Three bosons in a tilted lattice of five wells, in one dimension

Three bosons (ħ = m = 1) move in the continuum between hard walls at x = ±5, in the potential v(x) = −0.5 cos(πx) + 0.2x. They have the softened dipolar repulsion w(r) = 0.5/(r² + 0.5625)^(3/2). E is the lowest level, and E′ the second level.

Bounds, including those on one-particle levels and Onsager's cost, are rounded outwards (lower ones down, upper ones up). Gaps come from the printed numbers.

The lowest one-particle levels are:
orbital | free wavenumber | energy to first order in v | certified at least
1 | (1/10)π | 0.049 + 0 | −0.405
2 | (1/5)π | 0.197 + 0 | 0.041
3 | (3/10)π | 0.444 + 0 | 0.398
Dropping w gives E ≥ −3 × 0.405 = −1.215.

Onsager: w is positive definite, so the three particles with countercharges 0.7, 0.8 and 0.5 at −3.75, −2.5 and −0.5 have energy ≥ 0, self-terms included. In place of their repulsion, v gains 0.7w(|x + 3.75|) + 0.8w(|x + 2.5|) + 0.5w(|x + 0.5|), at a cost of ½(3 + 0.7² + 0.8² + 0.5²)w(0) + 0.56w(1.25) + 0.4w(2) + 0.35w(3.25) ≤ 2.712. The new levels give E ≥ 3 × 0.322 − 2.712 = −1.746, worse than dropping w.

A preliminary trial state gives E ≤ −0.27. Bazley's inequality w ≥ P[P(w + c)⁻¹P]⁻¹P − c holds for any projection P and shift c > 0. If P keeps the orbital products with energy under the cutoff −0.27 + 3c, all others stay at or above −0.27, and a finite matrix gives the bound. Projected singly, the pairs in the orbitals (1,1,1), even or odd under exchange, would trade means for harmonic means:
pair | number | ⟨w⟩ | 1/⟨1/(w + 0.05)⟩ − 0.05
(1,1) even | 3 | 0.443 | 0.166
First order is about −1.215 + 3 × 0.443 ≈ 0.114. The cutoff −0.12 keeps four states and gives −0.606. The best trial state's main configurations in the first eight orbitals have these uncertified weights.
orbitals | energy | in that matrix's lowest state | in the best trial state
(1,1,1) | −3 × 0.405 = −1.215 | 0.8427 | 0.4982
(1,1,2) | −2 × 0.405 + 0.041 = −0.769 | 0.1342 | 0.2992
(1,1,3) | −2 × 0.405 + 0.398 = −0.412 | 0.0041 | 0.1389
(2,2,2) | 3 × 0.041 = 0.123 | left out | 0.0194
(1,2,2) | −0.405 + 2 × 0.041 = −0.323 | 0.0190 | 0.0158
(1,2,3) | −0.405 + 0.041 + 0.398 = 0.034 | left out | 0.0089
(1,3,3) | −0.405 + 2 × 0.398 = 0.391 | left out | 0.0036
all others | – | under 0.0005 | 0.0160

Rayleigh–Ritz gives upper bounds, and gaps are relative to w's effect, 0.941.
c | cutoff | states | lower | upper | gap | time
0.05 | −0.12 | 4 | −0.61 | −0.20 | 44% | 60 ms
0.3 | 0.63 | 11 | −0.39 | −0.24 | 16% | 60 ms
1 | 2.73 | 44 | −0.301 | −0.264 | 3.9% | 60 ms
2 | 5.73 | 121 | −0.2801 | −0.2723 | 0.83% | 90 ms
5 | 14.73 | 476 | −0.27478 | −0.27424 | 0.057% | 0.26 s
10 | 29.73 | 1339 | −0.274412 | −0.274377 | 0.0037% | 1.7 s
So −0.274412 ≤ E ≤ −0.274377. The trial state has ⟨Σw⟩ ≈ 0.596 and largest natural occupations 2.694, 0.240, 0.060, 0.005.

The same method encloses the other states.
state | bound without w | main orbitals and weight | lower | upper | minus E
second level | −0.769 | (1,1,3), 35% | 0.058558 | 0.058596 | [0.332935, 0.333008]
third level | −0.412 | (1,1,4), 54% | 0.354002 | 0.354034 | [0.628379, 0.628446]

Other repulsions give:
w | E | E′ − E
0.05/(r² + 0.5625)^(3/2) | [−1.08341, −1.08337] | [0.43814, 0.43822]
0.125/(r² + 0.5625)^(3/2) | [−0.90619, −0.90607] | [0.41467, 0.41490]
0.25/(r² + 0.5625)^(3/2) | [−0.65063, −0.65033] | [0.36570, 0.36627]
0.75/(r² + 0.5625)^(3/2) | [−0.02999, −0.02948] | [0.34706, 0.34817]